Raising a lower bound with cutting planes, one fixed square at a time: 3 electrons in 5 orbitals of ON···H···BeH with H1 1.18 Å from N and 1.68 Å from Be

The reacting complex ON···H···BeH, with H1 1.18 Å from N and 1.68 Å from Be, in a straight line. It lies in the xy plane. We keep 3 electrons in 5 atom-centred combinations of ROHF/def2-SVP orbitals of the doublet, and freeze the other 18. They are 1 = s(H1), 2 = sp(N→H1), 3 = sp(Be), 4 = pz(Be), 5 = p(Be).

Let a_p and b_p remove an up and a down electron from orbital p, and E_pq = a_p†a_q + b_p†b_q. Then H = Σ h_pq E_pq + ½ Σ (pq|rs) (E_pq E_rs − δ_qr E_ps) is defined by these rounded integrals, with h_pq = h_qp and (pq|rs) = (qp|rs) = (rs|pq). Any others are set to zero. That can drop small repulsion integrals, apart from their mean field, which we add to h. With that and the rounding, this H is only a model of the active space. Energies are in millihartree.
h11 = −1293, h22 = −1415, h33 = −857, h44 = −657, h55 = −655, h12 = −397, h13 = −249, h15 = −4, h23 = 1, h25 = −1, h35 = −1
(11|11) = 890, (11|22) = 502, (11|33) = 373, (11|44) = 263, (11|55) = 263, (22|22) = 870, (22|33) = 248, (22|44) = 186, (22|55) = 186, (33|33) = 425, (33|44) = 348, (33|55) = 348, (44|44) = 366, (44|55) = 327, (55|55) = 366
(12|12) = 16, (13|13) = 10, (23|23) = 2, (34|34) = 51, (35|35) = 51, (45|45) = 19
(11|12) = 29, (11|13) = −21, (11|23) = 3, (11|25) = 2, (22|12) = −2, (22|13) = −16, (22|23) = 21, (22|35) = 2, (33|12) = 3, (33|13) = 4, (33|23) = 7, (44|12) = 2, (44|13) = −4, (44|23) = 5, (55|12) = 2, (55|13) = −4, (55|23) = 5
(12|13) = −4, (12|23) = −2

E₀ is the lowest energy of this finite-basis H for 3 electrons with total spin 1/2. ⟨H⟩ is linear in the moments γ_pq = ⟨E_pq⟩ and Γ(pq|rs) = ⟨E_pq E_rs⟩ − δ_qr γ_ps, the spin-free one- and two-electron reduced density matrices (RDMs). As H is real, we can take the state to be real, with γ_pq = γ_qp and Γ(pq|rs) = Γ(rs|pq) = Γ(qp|sr). Minimizing ⟨H⟩ over all values of the moments that meet a chosen set of necessary conditions is a semidefinite program, and gives a lower bound (the variational 2-RDM method, or bootstrap).

Our operators are the excitations E_pq, the triplet excitations M_pq = √6 b_p†a_q, the singlet pairs S_pq = b_q a_p + b_p a_q, the triplet pairs T_pq = √6 a_q a_p, the hole pairs S† and T†, and c_p = √2 a_p and c†. The square roots only clear fractions. Averaging a state over all directions of its spin leaves γ and Γ unchanged, so we always do so, for trial states too. Then γ and Γ determine the averages of our operators' products, through ⟨a_p†a_q⟩ = γ_pq/2, ⟨a_p†b_r†b_s a_q⟩ = [2Γ(pq|rs) + Γ(ps|rq)]/6 and ⟨a_p†a_r†a_s a_q⟩ = [Γ(pq|rs) − Γ(ps|rq)]/6, and the same with a and b exchanged.

The N-representability conditions that we impose are:
- Sum rules, two for the number of electrons and one for the total spin: Σ γ_pp = 3, Σ_r Γ(pq|rr) = 2γ_pq and Σ Γ(pq|qp) = 0.
- The square O†O has ⟨O†O⟩ ≥ 0 for every real combination O of the operators in a chosen basis, so that their moment matrix ⟨A†B⟩ is positive semidefinite. It has a block for each type of operator, and the constant 1 counts as type E. Complete blocks give the P (S, T), Q (S†, T†) and G (E, M) conditions.

For a cubic operator O, the three-body terms cancel in the anticommutator {O†, O} = O†O + OO†, which we take as its square. So ⟨{O†, O}⟩ ≥ 0 is one more condition on the same moments (Erdahl). Cubic operators in the basis get blocks of their own, with entries ⟨{A†, B}⟩. The blocks Ec and Ma hold the products E_pq c_r (spin 1/2) and M_pq a_r (spin 3/2), and if complete they give the T2 condition. Sc and Ta hold S_pq c_r (spin 1/2) and T_pq a_r (spin 3/2), and give T1. Not all are independent, as S_pq c_r + S_qr c_p + S_rp c_q = 0.

This H is small enough to diagonalize, so we do that first. To make a trial state, we take the main kets of the exact lowest state, and optimize and round their amplitudes. This trial state, which we don't normalize, gives an upper bound. In its kets, pq creates the singlet pair a_p†b_q† + a_q†b_p†, pp creates a_p†b_p†, and a lone p creates a_p†.
ψ = 200|22 3⟩ + 156|12 3⟩ − 115|11 2⟩ + 108|11 3⟩ + 108|22 1⟩ − 90|33 2⟩ − 70|13 2⟩ − 48|33 1⟩ + 5|44 2⟩ + 5|55 2⟩ + 3|44 1⟩ + 3|55 1⟩
Its energy is U ≈ −3208.150, and its correlation energy, counted from the determinant of its most occupied natural orbitals, is 21. The orbitals hold 0.86, 1.23, 0.91, 0.00 and 0.00 electrons. By the gap we mean U minus the lower bound, and by a gain or loss a rise or fall of the lower bound. We also use E₀ to judge our progress and decide when to stop.

We start with every linear and quadratic operator in the basis. The bound is then −3209.430.

Instead of enlarging the basis, we now add cutting planes: single conditions ⟨{O†, O}⟩ ≥ 0, in which O has up to 5 terms with fixed coefficients. The most violated cut on a few operators is the lowest eigenvector of their moment matrix at the minimizer. We also try 1 − θ times that matrix plus θ times the trial state's, which favours an O that nearly annihilates ψ. The eigenvectors are scaled and rounded to integers.

If the square averages to −v at the minimizer and to s in ψ, then moving the minimizer a fraction v/(v + s) of the way to ψ satisfies the cut. So its gain has the ceiling gap × v/(v + s). At each step we search the cubic operators for small sets that give a violated cut, and shortlist up to ten by cheap estimates that use ψ. We make their cuts for θ = 0, 0.5, 0.8 and 0.95, and discard any that the minimizer satisfies. We try the rest by solving again, and keep the best. Those that we show or work through are picked afterwards: the winner, and a random sample that favours cuts from the same set. Choices are made before rounding, and ties or very near ties are broken arbitrarily. Gains, losses and computed bounds follow from the rounded gaps, so a very small gain or loss shows as zero. Moments, matrix entries, weights and other diagnostics are each rounded from unrounded values, so they can disagree in the last digits, or show as zero when small. Numbers are computed in floating point unless they are called proved. Proved bounds are rounded outwards, and the windows between them come from the printed numbers, as do percentages. By the minimizer we mean the optimal moments, taken near their analytic centre if they aren't unique.

The dual solution is a certificate: it writes ⟨H⟩ as the bound plus nonnegative terms, such as weighted squares. A term's slack is its value in ψ, so the slacks add up to the gap and show where the bound, or ψ, falls short. In a tight certificate, an operator's square can therefore have a large weight only if the operator nearly annihilates ψ. A certificate's split into squares isn't unique, so squares that we quote in different places can come from different splits.

Step 1. The gap is 1.280. We try 13 cuts, and show 5.
Terms with most slack, taking at most one from each block: the square of M21 − 0.83 M22 − 0.82 M12 + 0.57 M11 + … with weight 86 has 0.47; the square of S23 − 0.6 S11 − 0.53 S13 + 0.31 S33 + … with weight 37 has 0.37.
The minimizer has Γ(12|31) = 0.415 (0.406 in ψ; coefficient −8 in ⟨H⟩, counting every term with this moment) and Γ(11|23) = −0.174 (−0.179 in ψ; coefficient 6 in ⟨H⟩). For A = S22c1, B = S13c2 and C = S11c3,
⟨{A†, A}⟩ = 8 − 4γ11 − 8γ22 + 4Γ(11|22) + 4Γ(22|22) = 0.338
⟨{A†, B}⟩ = 2γ23 − 2Γ(11|23) − 2Γ(12|31) − 2Γ(22|23) = −0.582, ⟨{B†, B}⟩ = 4 − 2γ11 − 2γ22 − 2γ33 + Γ(11|22) + 2Γ(11|33) + 2Γ(13|31) + Γ(22|33) = 1.079
⟨{A†, C}⟩ = −4Γ(12|32) = 0.049, ⟨{B†, C}⟩ = 2γ12 − 2Γ(11|12) + 2Γ(13|32) = 0.33, ⟨{C†, C}⟩ = 8 − 8γ11 − 4γ33 + 4Γ(11|11) + 4Γ(11|33) = 1.22
In ψ, these entries are 0.3343; −0.5519, 1.048; 0.0493, 0.3258, 1.237.
θ | O | ⟨{O†, O}⟩ | in ψ | ceiling | gain
0 | 5A + 3B − C | −0.55 | 0.022 | 1.23 | 0.607
0.95 | 31A + 18B − 6C | −21 | 0.7 | 1.24 | 0.616
0 | 10 S22c1 − 4 S12c3 + 3 S11c2 | −1.1 | 0.13 | 1.14 | 0.263
0.8 | 8 S23c1 + 6 S12c3 − 5 S22c1 + 5 S33c1 | −1.9 | 0.15 | 1.19 | 0.369
0.8 | 4 S13c2 + 3 S22c1 − 3 S23c1 − 3 S33c1 | −1.0 | 0.06 | 1.21 | 0.360
We keep the square of 31 S22c1 + 18 S13c2 − 6 S11c3.

Step 2. The gap is 0.664. We try 10 cuts, and show 5.
Terms with most slack: the square of M21 − 0.76 M12 − 0.69 M22 + 0.68 M11 + … with weight 95 has 0.22; the square of E22 − 0.41 E21 + 0.41 E32 − 1.05 + … with weight 85 has 0.11.
The minimizer has Γ(13|22) = 0.625 (0.621 in ψ; coefficient −32 in ⟨H⟩). For A = S22c1, B = S22c3, C = S11c3 and D = S13c2,
⟨{A†, A}⟩ = 8 − 4γ11 − 8γ22 + 4Γ(11|22) + 4Γ(22|22) = 0.3373
⟨{A†, B}⟩ = −4γ13 + 4Γ(13|22) = 0.4039, ⟨{B†, B}⟩ = 8 − 8γ22 − 4γ33 + 4Γ(22|22) + 4Γ(22|33) = 1.233
⟨{A†, C}⟩ = −4Γ(12|32) = 0.0474, ⟨{B†, C}⟩ = 4Γ(12|12) = 1.025, ⟨{C†, C}⟩ = 8 − 8γ11 − 4γ33 + 4Γ(11|11) + 4Γ(11|33) = 1.232
⟨{A†, D}⟩ = 2γ23 − 2Γ(11|23) − 2Γ(12|31) − 2Γ(22|23) = −0.5578, ⟨{B†, D}⟩ = 2γ12 − 2Γ(12|22) − 2Γ(12|33) − 2Γ(13|32) = −0.326, ⟨{C†, D}⟩ = 2γ12 − 2Γ(11|12) + 2Γ(13|32) = 0.325, ⟨{D†, D}⟩ = 4 − 2γ11 − 2γ22 − 2γ33 + Γ(11|22) + 2Γ(11|33) + 2Γ(13|31) + Γ(22|33) = 1.055
In ψ, these entries are 0.33432; 0.3924, 1.2358; 0.04934, 1.0326, 1.2374; −0.5519, −0.3251, 0.3258, 1.048.
θ | O | ⟨{O†, O}⟩ | in ψ | ceiling | gain
0 | 5A − 3B + 2C + D | −0.28 | 0.036 | 0.59 | 0.102
0.8 | 21A − 10B + 6C + 6D | −4.4 | 0.39 | 0.61 | 0.102
0.95 | 21A + 8D − 7B + 3C | −3.4 | 0.29 | 0.61 | 0.100
0.5 | 9 S22c3 + 7 S11c2 − 5 S22c1 + 5 S33c2 | −0.85 | 0.14 | 0.57 | 0.059
0.5 | 15 S22c1 − 14 S22c3 + 11 S11c3 | −3.1 | 0.58 | 0.56 | 0.102
We keep the square of 21 S22c1 − 10 S22c3 + 6 S11c3 + 6 S13c2.

Step 3. The gap is 0.562. We try 17 cuts, and show 4.
Slack in each block or other part of the certificate, leaving out any that rounds to zero: E 0.07, M 0.22, S 0.13, S† 0.07, T 0.02, cuts 0.05.
The minimizer has Γ(14|41) = −0.0009 (−0.0001 in ψ; coefficient 0 in ⟨H⟩) and Γ(44|44) = 0.0010 (0.0004 in ψ). For A = E41c4 and B = E44c1,
⟨{A†, A}⟩ = 2γ44 + Γ(11|44) + 2Γ(14|41) − Γ(44|44) = 0.00071
⟨{A†, B}⟩ = −γ44 − Γ(44|44) = −0.00230, ⟨{B†, B}⟩ = 2γ44 + 2Γ(44|44) = 0.0046
In ψ, these entries are 0.00041; −0.00081, 0.0016.
θ | O | ⟨{O†, O}⟩ | in ψ | ceiling | gain
0 | 2A + B | −0.0018 | 0 | 0.56 | 0.007
0.5 | 25 S11c2 + 16 S11c3 + 12 S33c2 + 10 S22c3 − 6 S33c1 | −3.5 | 2.0 | 0.36 | 0.019
0 | 7 S11c3 − 7 S22c3 − 6 S13c2 + 6 S23c1 | −0.32 | 0.26 | 0.31 | 0.006
0.8 | 34 S22c4 − 25 S11c4 + 14 S23c4 − 10 S13c4 | −2.2 | 1.5 | 0.33 | 0.016
We keep the square of 25 S11c2 + 16 S11c3 + 12 S33c2 + 10 S22c3 − 6 S33c1. To see why S11c2 and S22c3 go together, note that S11c2|11 2⟩ = S22c3|22 3⟩. These kets have amplitudes −115 and 200 in ψ, so they cancel in S11c2 + 0.57 S22c3. Its square averages to 0.021 in ψ, against 0.51 for S11c2 alone.

Step 4. The gap is 0.543. We try 15 cuts, and show 6.
The minimizer has Γ(11|33) = 0.643 (0.647 in ψ). For A = S13c2, B = S22c1 and C = S33c1,
⟨{A†, A}⟩ = 4 − 2γ11 − 2γ22 − 2γ33 + Γ(11|22) + 2Γ(11|33) + 2Γ(13|31) + Γ(22|33) = 1.0522
⟨{A†, B}⟩ = 2γ23 − 2Γ(11|23) − 2Γ(12|31) − 2Γ(22|23) = −0.55545, ⟨{B†, B}⟩ = 8 − 4γ11 − 8γ22 + 4Γ(11|22) + 4Γ(22|22) = 0.3384
⟨{A†, C}⟩ = 2γ23 + 2Γ(12|31) − 2Γ(23|33) = 0.5561, ⟨{B†, C}⟩ = 4Γ(23|23) = −0.2435, ⟨{C†, C}⟩ = 8 − 4γ11 − 8γ33 + 4Γ(11|33) + 4Γ(33|33) = 0.3419
In ψ, these entries are 1.0480; −0.55189, 0.33432; 0.5519, −0.24784, 0.3367.
θ | O | ⟨{O†, O}⟩ | in ψ | ceiling | gain
0 | 9A + 9B − 8C | −0.48 | 0.33 | 0.32 | 0.014
0.5 | 10A + 10B − 9C | −0.60 | 0.40 | 0.33 | 0.014
0.95 | 11A + 11B − 10C | −0.74 | 0.48 | 0.33 | 0.014
0.95 | 33 M21a2 − 23 M12a3 − 15 M31a3 − 7 M11a2 | −6.0 | 1.7 | 0.42 | 0.037
0 | 21 M21a2 − 10 M12a3 − 7 M31a3 + 4 M21a3 − M32a3 | −2.2 | 0.64 | 0.42 | 0.045
0 | 31 S13c2 + 25 S22c1 − 24 S33c1 − 18 S23c1 − S44c1 | −8.2 | 3.8 | 0.37 | 0.031
We keep the square of 21 M21a2 − 10 M12a3 − 7 M31a3 + 4 M21a3 − M32a3. Note that M21a2|11 2⟩ = −M12a3|22 3⟩. These kets have amplitudes −115 and 200 in ψ, so they cancel in M21a2 − 0.57 M12a3. Its square averages to 0.32 in ψ, against 0.56 for M21a2 alone.

Step 5. The gap is 0.498. We try 16 cuts, and show 7.
The minimizer has Γ(12|31) = 0.4083 (0.4057 in ψ; coefficient −8 in ⟨H⟩) and Γ(11|33) = 0.6441 (0.6469 in ψ). For A = S22c1, B = S33c1, C = S13c2 and D = S12c3,
⟨{A†, A}⟩ = 8 − 4γ11 − 8γ22 + 4Γ(11|22) + 4Γ(22|22) = 0.3400
⟨{A†, B}⟩ = 4Γ(23|23) = −0.24526, ⟨{B†, B}⟩ = 8 − 4γ11 − 8γ33 + 4Γ(11|33) + 4Γ(33|33) = 0.3431
⟨{A†, C}⟩ = 2γ23 − 2Γ(11|23) − 2Γ(12|31) − 2Γ(22|23) = −0.5584, ⟨{B†, C}⟩ = 2γ23 + 2Γ(12|31) − 2Γ(23|33) = 0.55897, ⟨{C†, C}⟩ = 4 − 2γ11 − 2γ22 − 2γ33 + Γ(11|22) + 2Γ(11|33) + 2Γ(13|31) + Γ(22|33) = 1.05685
⟨{A†, D}⟩ = 2γ23 + 2Γ(12|31) − 2Γ(22|23) = 0.7166, ⟨{B†, D}⟩ = 2γ23 − 2Γ(11|23) − 2Γ(12|31) − 2Γ(23|33) = −0.7161, ⟨{C†, D}⟩ = −2 + γ11 + γ22 + γ33 − Γ(11|22) − Γ(11|33) − Γ(12|21) − Γ(13|31) + Γ(23|32) = −1.3542, ⟨{D†, D}⟩ = 4 − 2γ11 − 2γ22 − 2γ33 + 2Γ(11|22) + Γ(11|33) + 2Γ(12|21) + Γ(22|33) = 1.7395
In ψ, these entries are 0.3343; −0.24784, 0.3367; −0.5519, 0.5519, 1.0480; 0.71224, −0.7122, −1.3518, 1.745.
θ | O | ⟨{O†, O}⟩ | in ψ | ceiling | gain
0 | 14A − 14B + 7C − 6D | −1.5 | 0.74 | 0.33 | 0.026
0.5 | 15A − 15B + 8C − 6D | −1.7 | 0.86 | 0.33 | 0.026
0.8 | 13C + 11A − 11B + D | −0.90 | 0.53 | 0.31 | 0.024
0.5 | 2 E41c4 + E44c1 | −0.0021 | 0 | 0.50 | 0.010
0.8 | 11 S22c1 − 11 S33c1 − 9 S12c3 | −0.77 | 0.46 | 0.31 | 0.017
0.5 | 21 S22c4 + 18 S12c4 + 17 S23c4 − 9 S33c4 − 4 S13c4 | −2.2 | 0.55 | 0.40 | 0.017
0.8 | 10 S13c2 + 10 S22c1 − 9 S33c1 | −0.67 | 0.40 | 0.31 | 0.026
We keep the square of 15 S22c1 − 15 S33c1 + 8 S13c2 − 6 S12c3. Note that S33c1|33 1⟩ = −2 S13c2|12 3⟩. These kets have amplitudes −48 and 156 in ψ, so they cancel in S33c1 − 0.62 S13c2. Its square averages to 0.055 in ψ, against 0.34 for S33c1 alone.

Step 6. The gap is 0.472. We try 18 cuts, and show 6.
Terms with most slack: the square of M21 + 0.77 M11 − 0.68 M12 − 0.56 M22 + … with weight 87 has 0.11; the square of S44 + 0.98 S55 − 0.53 S35 + 0.19 S33 + … with weight 59 has 0.08.
The minimizer has γ55 = 0.0011 (0.0004 in ψ). For A = S22c5, B = S12c5 and C = S23c5,
⟨{A†, A}⟩ = 8 − 8γ22 − 4γ55 + 4Γ(22|22) + 4Γ(22|55) = 0.6619
⟨{A†, B}⟩ = −4γ12 + 4Γ(12|22) + 2Γ(12|55) = −1.0878, ⟨{B†, B}⟩ = 4 − 2γ11 − 2γ22 − 2γ55 + 2Γ(11|22) + Γ(11|55) + 2Γ(12|21) + Γ(22|55) = 1.8645
⟨{A†, C}⟩ = −4γ23 + 4Γ(22|23) + 2Γ(23|55) = 0.1998, ⟨{B†, C}⟩ = −2γ13 + 2Γ(12|23) + 2Γ(13|22) + Γ(13|55) = −0.4917, ⟨{C†, C}⟩ = 4 − 2γ22 − 2γ33 − 2γ55 + 2Γ(22|33) + Γ(22|55) + 2Γ(23|32) + Γ(33|55) = 0.384
In ψ, these entries are 0.66821; −1.0898, 1.86883; 0.1982, −0.4945, 0.3864.
θ | O | ⟨{O†, O}⟩ | in ψ | ceiling | gain
0 | 3A + 2B + C | −0.023 | 0.0092 | 0.34 | 0.008
0.8 | 22A + 15B + 8C | −1.2 | 0.45 | 0.34 | 0.008
0.95 | 40 M21a2 − 28 M12a3 − 19 M31a3 − 10 M11a2 + M32a3 | −1.1 | 3.1 | 0.124 | 0.004
0 | 15 S22c1 − 9 S11c2 − 8 S22c3 − 7 S12c3 − 5 S33c1 | −0.87 | 0.14 | 0.41 | 0.011
0.8 | 40 S13c2 + 38 S22c1 − 37 S33c1 − S44c1 | −2.8 | 6.1 | 0.148 | 0.009
0 | 40 S13c2 + 39 S22c1 − 37 S33c1 − S44c1 − S55c1 | −5.6 | 6.1 | 0.226 | 0.023
We keep the square of 40 S13c2 + 39 S22c1 − 37 S33c1 − S44c1 − S55c1.

Step 7. The gap is 0.449. We try 16 cuts, and show 4.
The minimizer has Γ(13|22) = 0.6238 (0.6208 in ψ; coefficient −32 in ⟨H⟩). For A = S22c1, B = S12c3 and C = S22c3,
⟨{A†, A}⟩ = 8 − 4γ11 − 8γ22 + 4Γ(11|22) + 4Γ(22|22) = 0.337913
⟨{A†, B}⟩ = 2γ23 + 2Γ(12|31) − 2Γ(22|23) = 0.713757, ⟨{B†, B}⟩ = 4 − 2γ11 − 2γ22 − 2γ33 + 2Γ(11|22) + Γ(11|33) + 2Γ(12|21) + Γ(22|33) = 1.74243
⟨{A†, C}⟩ = −4γ13 + 4Γ(13|22) = 0.401056, ⟨{B†, C}⟩ = −4γ12 + 4Γ(12|22) + 2Γ(12|33) = 0.4201, ⟨{C†, C}⟩ = 8 − 8γ22 − 4γ33 + 4Γ(22|22) + 4Γ(22|33) = 1.23554
In ψ, these entries are 0.33432; 0.71224, 1.7449; 0.3924, 0.4193, 1.2358.
θ | O | ⟨{O†, O}⟩ | in ψ | ceiling | gain
0 | 25A − 9B − 5C | −0.42 | 0.31 | 0.258 | 0.012
0 | 17 M12a3 + 17 M21a3 − 17 M31a2 + 7 M22a3 − 2 M32a3 | −1.3 | 0.56 | 0.31 | 0.027
0.8 | 32 S22c1 − 17 S22c3 − 16 S11c2 − 10 S12c3 | −2.7 | 0.11 | 0.43 | 0.012
0 | 40 S22c1 − 38 S22c3 + 30 S11c3 − S44c1 − S55c1 | −2.3 | 5.6 | 0.131 | 0.007
We keep the square of 17 M12a3 + 17 M21a3 − 17 M31a2 + 7 M22a3 − 2 M32a3. Note that M21a3|11 3⟩ = −M12a3|22 3⟩. These kets have amplitudes 108 and 200 in ψ, so they cancel in M21a3 + 0.54 M12a3. Its square averages to 0.72 in ψ, against 1.2 for M21a3 alone.

Step 8. The gap is 0.422. We try 15 cuts, and show 7.
The minimizer has γ23 = 0.0042 (0.0025 in ψ; coefficient 2 in ⟨H⟩) and γ44 = 0.0010 (0.0004 in ψ). For A = S22c4, B = S12c4 and C = S23c4,
⟨{A†, A}⟩ = 8 − 8γ22 − 4γ44 + 4Γ(22|22) + 4Γ(22|44) = 0.66399
⟨{A†, B}⟩ = −4γ12 + 4Γ(12|22) + 2Γ(12|44) = −1.08974, ⟨{B†, B}⟩ = 4 − 2γ11 − 2γ22 − 2γ44 + 2Γ(11|22) + Γ(11|44) + 2Γ(12|21) + Γ(22|44) = 1.8673
⟨{A†, C}⟩ = −4γ23 + 4Γ(22|23) + 2Γ(23|44) = 0.19982, ⟨{B†, C}⟩ = −2γ13 + 2Γ(12|23) + 2Γ(13|22) + Γ(13|44) = −0.4915, ⟨{C†, C}⟩ = 4 − 2γ22 − 2γ33 − 2γ44 + 2Γ(22|33) + Γ(22|44) + 2Γ(23|32) + Γ(33|44) = 0.3835
In ψ, these entries are 0.668208; −1.0898, 1.86883; 0.19821, −0.4945, 0.38638.
θ | O | ⟨{O†, O}⟩ | in ψ | ceiling | gain
0 | 3A + 2B + C | −0.015 | 0.0092 | 0.262 | 0.001
0.5 | 25A + 17B + 9C | −1.1 | 0.57 | 0.278 | 0.000
0.8 | 22A + 15B + 8C | −0.79 | 0.45 | 0.269 | 0.000
0.5 | 37 M21a2 − 26 M12a3 − 17 M31a3 − 8 M11a2 | −0.60 | 2.2 | 0.090 | 0.004
0 | 40 M21a2 − 29 M12a3 − 19 M31a3 − 10 M11a2 + M32a3 | −0.71 | 3.0 | 0.081 | 0.002
0.8 | 40 S22c1 − 22 S22c3 − 21 S11c2 − 12 S12c3 | −2.7 | 0.52 | 0.35 | 0.011
0 | 17 S22c1 − 14 S22c3 − 11 S11c2 − 5 S33c2 − 4 S12c3 | −0.87 | 0.16 | 0.36 | 0.023
We keep the square of 17 S22c1 − 14 S22c3 − 11 S11c2 − 5 S33c2 − 4 S12c3.

With 8 cuts, the bound is −3208.549 and the gap is 0.399. We stop here, because our limited search finds no candidate that gains much, though a wider one might. These are the cuts' weights in the final certificate, and what each is now worth:
step | gain when added | weight now | loss if removed now
1 | 0.616 | 0 | 0.000
2 | 0.102 | 0.028 | 0.015
3 | 0.019 | 0.010 | 0.013
4 | 0.045 | 0.054 | 0.078
5 | 0.026 | 0 | 0.000
6 | 0.023 | 0.0088 | 0.045
7 | 0.027 | 0.046 | 0.040
8 | 0.023 | 0.040 | 0.023
Putting the cuts' terms into the basis instead (17 more operators), so that the solver can choose the coefficients, leaves a gap of 0.251.

For comparison, we can always take the most violated cut that we find, with θ = 0. To offset the factors √6, we divide the violations in blocks Ma and Ta by 1.5 before comparing them. That gives these cuts and gaps: 4 S13c2 + 3 S22c1 − 3 S23c1 − 3 S33c1 → 0.920; 8 S22c1 + 5 S13c2 − 3 S11c3 − 2 S33c2 → 0.707; 5 S22c1 − 3 S22c3 + 2 S11c3 + S13c2 → 0.585; 16 S22c1 + 7 S13c2 − 7 S33c1 − 4 S12c3 + 3 S33c2 → 0.568; 2 S11c2 + 2 S11c3 − S13c2 + S23c1 + S33c2 → 0.529; 30 S11c2 − 29 S23c1 + 20 S22c3 + 12 S13c2 + S44c2 → 0.516; 33 S11c3 + 24 S11c2 − 20 S33c1 + 19 S33c2 − S55c1 → 0.497; 34 M21a2 − 23 M12a3 − 15 M31a3 − 3 M22a3 − 2 M32a3 → 0.471. After as many cuts, the search above had 0.399.

Completing every cubic block would leave a gap of 0.032.

The sum-of-squares certificate for the conditions that we chose, rounded to rational numbers and verified in exact arithmetic, proves E₀ ≥ −3208.550.

With the trial state, we have proved −3208.550 ≤ E₀ ≤ −3208.149, a window of 0.401, or 1.9% of ψ's correlation energy. Our earlier diagonalization gave E₀ ≈ −3208.178, so the lower bound is off by 0.372 and the upper by 0.029.